Testing a bound from the variance for a hindered plane rotor

(a) A plane rotor has H = −d²/dθ² + V with V = −(1/20) cos 2θ, on 2π-periodic functions and in units of its rotational constant. E₀ is its lowest energy. The ground state has no node, so work among states even in θ. With c = cos θ ∈ [−1, 1], V = 1/20 − c²/10. The state ψ = 1 + 2c² has mean energy η and variance σ². Let C = η − σ²/4, which is Temple's formula with the free problem's first spacing among states even in c. Prove or refute the claim E₀ ≥ C.
(b) As in (a), with V = −(1/5) cos 2θ (which becomes 1/5 − 2c²/5).
(c) As in (a), with V = −(1/2) cos 2θ (which becomes 1/2 − c²).

Bounds are rounded outwards (lower ones down, upper ones up), energy variances are rounded up, and in the proof C is rounded towards E₀. Gaps and percentages come from the rounded numbers as printed.

(a) For ψ = 1 + 2c², Hψ = −c⁴/5 + 8c² − 79/20. Averaging over the normalized measure, ⟨cⁿ⁺²⟩/⟨cⁿ⟩ = (n + 1)/(n + 2) and odd moments vanish, so ⟨c²⟩ = 1/2, ⟨c⁴⟩ = 3/8, ⟨c⁶⟩ = 5/16 and ⟨c⁸⟩ = 35/128. Then
  ‖ψ‖² = ⟨4c⁴ + 4c² + 1⟩ = 3/2 + 2 + 1 = 9/2
  (ψ, Hψ) = ⟨−2c⁶/5 + 79c⁴/5 + c²/10 − 79/20⟩ = −1/8 + 237/40 + 1/20 − 79/20 = 19/10
  ‖Hψ‖² = ⟨c⁸/25 − 16c⁶/5 + 3279c⁴/50 − 316c²/5 + 6241/400⟩ = 7/640 − 1 + 9837/400 − 158/5 + 6241/400 = 24339/3200
so η = (19/10)/(9/2) = 19/45 and σ² = (24339/3200)/(9/2) − (19/45)² < 1.52. Exactly, σ² = 195947/129600, so C = 19/45 − (195947/129600)/4 > 0.04423. Temple's inequality would need a proof that the rest of the spectrum among states even in c lies above 19/45 + 4 = 199/45.

Take ψ = 1 + c²/20, so that ψ′ = −(c/10) sin θ. Averaging over the normalized measure, ⟨cⁿ⁺²⟩/⟨cⁿ⟩ = (n + 1)/(n + 2) and odd moments vanish, so ⟨c²⟩ = 1/2, ⟨c⁴⟩ = 3/8 and ⟨c⁶⟩ = 5/16. Then
  norm = ⟨c⁴/400 + c²/10 + 1⟩ = 3/3200 + 1/20 + 1 = 3363/3200
  kinetic = ⟨−c⁴/100 + c²/100⟩ = −3/800 + 1/200 = 1/800
  potential = ⟨−c⁶/4000 − 79c⁴/8000 − 19c²/200 + 1/20⟩ = −1/12800 − 237/64000 − 19/400 + 1/20 = −41/32000
and E₀ ≤ (1/800 − 41/32000)/(3363/3200) = −1/33630 < −0.00002. That is less than C, so the claim is false.

A valid lower bound. For real W(θ), integrating ‖ψ′ + Wψ‖² by parts gives H = A†A + U, with A = d/dθ + W and U = V + W′ − W². As A†A ≥ 0, E₀ ≥ inf U, and a number lies under U if the difference can be written with no negative term. With W = ac sin θ, U = a²c⁴ + (−a² + 2a − 1/10)c² + 1/20 − a, and inf U is largest near a = 0.0500. For W = (c/20) sin θ,
  W′ = c²/10 − 1/20 and W² = c²/400 − c⁴/400
  U = c⁴/400 − c²/400
  U + 1/1600 = c⁴/400 − c²/400 + 1/1600 = (1/400)(c² − 1/2)² ≥ 0
so E₀ ≥ −1/1600 > −0.00063.

So −0.00063 ≤ E₀ ≤ −0.00002, a gap of 1.2% of the zero-point energy (0.0497). Numerically (uncertified) E₀ ≈ −0.000312. On the same scale the lower bound misses it by 0.64%, and the upper by 0.59%. C ≈ 0.044238 lies above the numerical E₀ by 90% of that scale. The next level among states even in c is near 4.00, against η ≈ 0.422.

(b) For ψ = 1 + 2c², Hψ = −4c⁴/5 + 8c² − 19/5. Averaging over the normalized measure, ⟨cⁿ⁺²⟩/⟨cⁿ⟩ = (n + 1)/(n + 2) and odd moments vanish, so ⟨c²⟩ = 1/2, ⟨c⁴⟩ = 3/8, ⟨c⁶⟩ = 5/16 and ⟨c⁸⟩ = 35/128. Then
  ‖ψ‖² = ⟨4c⁴ + 4c² + 1⟩ = 3/2 + 2 + 1 = 9/2
  (ψ, Hψ) = ⟨−8c⁶/5 + 76c⁴/5 + 2c²/5 − 19/5⟩ = −1/2 + 57/10 + 1/5 − 19/5 = 8/5
  ‖Hψ‖² = ⟨16c⁸/25 − 64c⁶/5 + 1752c⁴/25 − 304c²/5 + 361/25⟩ = 7/40 − 4 + 657/25 − 152/5 + 361/25 = 1299/200
so η = (8/5)/(9/2) = 16/45 and σ² = (1299/200)/(9/2) − (16/45)² < 1.32. Exactly, σ² = 10667/8100, so C = 16/45 − (10667/8100)/4 = 853/32400 > 0.0263. Temple's inequality would need a proof that the rest of the spectrum among states even in c lies above 16/45 + 4 = 196/45.

Take ψ = 1 + c²/6, so that ψ′ = −(c/3) sin θ. Averaging over the normalized measure, ⟨cⁿ⁺²⟩/⟨cⁿ⟩ = (n + 1)/(n + 2) and odd moments vanish, so ⟨c²⟩ = 1/2, ⟨c⁴⟩ = 3/8 and ⟨c⁶⟩ = 5/16. Then
  norm = ⟨c⁴/36 + c²/3 + 1⟩ = 1/96 + 1/6 + 1 = 113/96
  kinetic = ⟨−c⁴/9 + c²/9⟩ = −1/24 + 1/18 = 1/72
  potential = ⟨−c⁶/90 − 23c⁴/180 − c²/3 + 1/5⟩ = −1/288 − 23/480 − 1/6 + 1/5 = −13/720
and E₀ ≤ (1/72 − 13/720)/(113/96) = −2/565 < −0.0035. That is less than C, so the claim is false.

A valid lower bound. With W = ac sin θ, U = a²c⁴ + (−a² + 2a − 2/5)c² + 1/5 − a, and inf U is largest near a = 0.198. For W = (c/5) sin θ,
  W′ = 2c²/5 − 1/5 and W² = c²/25 − c⁴/25
  U = c⁴/25 − c²/25
  U + 1/100 = c⁴/25 − c²/25 + 1/100 = (1/25)(c² − 1/2)² ≥ 0
so E₀ ≥ −1/100 = −0.01.

So −0.0100 ≤ E₀ ≤ −0.0035, a gap of 3.3% of the zero-point energy (0.195). Numerically (uncertified) E₀ ≈ −0.00499. On the same scale the lower bound misses it by 2.6%, and the upper by 0.76%. C ≈ 0.02633 lies above the numerical E₀ by 16% of that scale. The next level among states even in c is near 4.00, against η ≈ 0.356.

(c) For ψ = 1 + 2c², Hψ = −2c⁴ + 8c² − 7/2. Averaging over the normalized measure, ⟨cⁿ⁺²⟩/⟨cⁿ⟩ = (n + 1)/(n + 2) and odd moments vanish, so ⟨c²⟩ = 1/2, ⟨c⁴⟩ = 3/8, ⟨c⁶⟩ = 5/16 and ⟨c⁸⟩ = 35/128. Then
  ‖ψ‖² = ⟨4c⁴ + 4c² + 1⟩ = 3/2 + 2 + 1 = 9/2
  (ψ, Hψ) = ⟨−4c⁶ + 14c⁴ + c² − 7/2⟩ = −5/4 + 21/4 + 1/2 − 7/2 = 1
  ‖Hψ‖² = ⟨4c⁸ − 32c⁶ + 78c⁴ − 56c² + 49/4⟩ = 35/32 − 10 + 117/4 − 28 + 49/4 = 147/32
so η = 1/(9/2) = 2/9 and σ² = (147/32)/(9/2) − (2/9)² = 1259/1296. So C = 2/9 − (1259/1296)/4 = −107/5184 > −0.02065. Temple's inequality would need a proof that the rest of the spectrum among states even in c lies above 2/9 + 4 = 38/9.

Take ψ = 1 + c²/4, so that ψ′ = −(c/2) sin θ. Averaging over the normalized measure, ⟨cⁿ⁺²⟩/⟨cⁿ⟩ = (n + 1)/(n + 2) and odd moments vanish, so ⟨c²⟩ = 1/2, ⟨c⁴⟩ = 3/8 and ⟨c⁶⟩ = 5/16. Then
  norm = ⟨c⁴/16 + c²/2 + 1⟩ = 3/128 + 1/4 + 1 = 163/128
  kinetic = ⟨−c⁴/4 + c²/4⟩ = −3/32 + 1/8 = 1/32
  potential = ⟨−c⁶/16 − 15c⁴/32 − 3c²/4 + 1/2⟩ = −5/256 − 45/256 − 3/8 + 1/2 = −9/128
and E₀ ≤ (1/32 − 9/128)/(163/128) = −5/163 < −0.03067. That is less than C, so the claim is false.

A valid lower bound. With W = ac sin θ, U = a²c⁴ + (−a² + 2a − 1)c² + 1/2 − a, and inf U is largest near a = 0.475. For W = (c/2) sin θ,
  W′ = c² − 1/2 and W² = c²/4 − c⁴/4
  U = c⁴/4 − c²/4
  U + 1/16 = c⁴/4 − c²/4 + 1/16 = (1/4)(c² − 1/2)² ≥ 0
so E₀ ≥ −1/16 = −0.0625.

So −0.06250 ≤ E₀ ≤ −0.03067, a gap of 6.8% of the zero-point energy (0.469). Numerically (uncertified) E₀ ≈ −0.031039. On the same scale the lower bound misses it by 6.7%, and the upper by 0.079%. C ≈ −0.020640 lies above the numerical E₀ by 2.2% of that scale. The next level among states even in c is near 4.03, against η ≈ 0.222.